Stark shift of methyl pyruvate at 40 kV/cm

Treat methyl pyruvate (SMILES COC(=O)C(C)=O), with the dihedrals O(terminal)–C–C–O near 180° and O–C–O–C near 0°, as a rigid rotor with principal axes a, b and c, ignoring nuclear spin and any torsion or inversion (whose tunnelling can average away a component of a real dipole). Its calculated dipole (B3LYP/def2-SVPD) is 1 D along the a axis and 1.04 D along the b axis. With no angular momentum about the field, a state is a function of the field's direction n = (x, y, z) in the frame (a, b, c). In GHz, with its rounded rotational constants, a coupling of 0.5034 per D·kV/cm and L = −i n×∇ on the unit sphere,

H = 5.31 L_x² + 1.93 L_y² + 1.44 L_z² − 20.1x − 20.9y.

Bound its lowest eigenvalue E, and how well 40 kV/cm orients the dipole. All claims are about this model, not about experiment.

Bounds, including derived ones and any figure marked "at least", are rounded outwards (lower ones down, upper ones up), and the field term's minimum is rounded down. Gaps and percentages come from the printed bounds.

The field term alone gives E ≥ −28.9969. To use the kinetic energy, take Barta's bound E ≥ min Hψ/ψ with ψ = exp(k·n). The linear part of this local energy is (3.37k_x − 20.1)x + (6.75k_y − 20.9)y, when k_z = 0, and the rest is −5.31(n×k)_x² − 1.93(n×k)_y² − 1.44(n×k)_z². Cancelling the linear part, with k ≈ (5.96, 3.1, 0), proves E ≥ −120, worse than before. The better choice k = (1.5, 1.2, 0) has

Hψ/ψ ≈ −15.045x − 12.8y − 2.074x² + 5.184xy − 3.24y² − 11.989z².

Add 11.99(x² + y² + z² − 1), which is zero, and complete the squares:

9.916(x + 0.2614y − 0.7586)² + 8.072(y − 0.5492)² + 0.0011z² − 20.132.

Done in exact fractions, this gives E ≥ −20.14.

From above, k = (2, 1.5, 0) has |⟨n⟩| = coth 2|k| − 1/(2|k|) = 0.800091, with |k| = 2.50000, and energy (0.800091/2.50000)(1.685·2² + 3.375·1.5² − 20.1·2 − 20.9·1.5). Hence E ≤ −18.31.

For a convergent ladder, keep the spherical harmonics up to J, and within the rest replace the field term by its minimum, about −28.9969. That lowers H and leaves only shell J + 1 coupled; higher shells lie above 1.44(J + 2)(J + 3) − 28.9969. At J = 0 the coupled levels solve E = −20.1²/[3(−25.63 − E)] − 20.9²/[3(−22.25 − E)], the rest of shell 1 lies at −21.76, and the bound is the least of all these.

J | lower | Ritz (upper) | gap/|E| | time
0 | −33 | 0 | 179% | 10 ms
1 | −27 | −14 | 71% | 9 ms
2 | −20.0 | −17.7 | 12% | 6 ms
3 | −18.50 | −18.36 | 0.76% | 7 ms
4 | −18.4279 | −18.4224 | 0.030% | 8 ms
5 | −18.42569 | −18.42553 | 0.00087% | 7 ms
6 | −18.425635 | −18.425631 | 2.2×10⁻⁵% | 10 ms
7 | −18.425634 | −18.425633 | 5.4×10⁻⁶% | 10 ms

So the exponentials miss E by 9.3% from below and 0.63% from above, and the ladder passes them at J = 2 and J = 3. Second-order perturbation theory, −(20.1²/3.37 + 20.9²/6.75)/3 = −61.5, is too low by at least 43. Harmonic libration about the field, with quanta 9.138 and 14.62, gives half their sum less 28.9969, or −17.12, too high by at least 1.3. Taken alone, the dipole along a gives [−12.744, −12.743] and the dipole along b gives [−10.955, −10.954]; their sum is too low by at least 5.2.

E is concave in the field, and its slope against the relative field is −√(20.1² + 20.9²)⟨cos⟩, for the angle between dipole and field. At 39.6 and 40.4 kV/cm it is at least −18.19567 and −18.65591, against at most −18.42563 midway. So (−18.19567 + 18.42563)/0.01 ≤ √(20.1² + 20.9²)⟨cos⟩ ≤ (−18.42563 + 18.65591)/0.01, and for methyl pyruvate ⟨cos⟩ lies in [0.7930, 0.7942]. The last Ritz state has ⟨n⟩ = (0.624, 0.501, 0), uncertified, for a dipole along (0.693, 0.721, 0). The next eigenvalue of this H, 3.37 above E without a field, lies in [−8.324497, −8.324495] by the last row's matrices, which is 10.1011 to 10.1012 above it.

Gaps and ratios use the printed bounds unless stated. Intermediate decimals and uncertified values are each rounded from full precision. The comparisons with E use the table's best bounds, which are tighter than the worked exponentials'.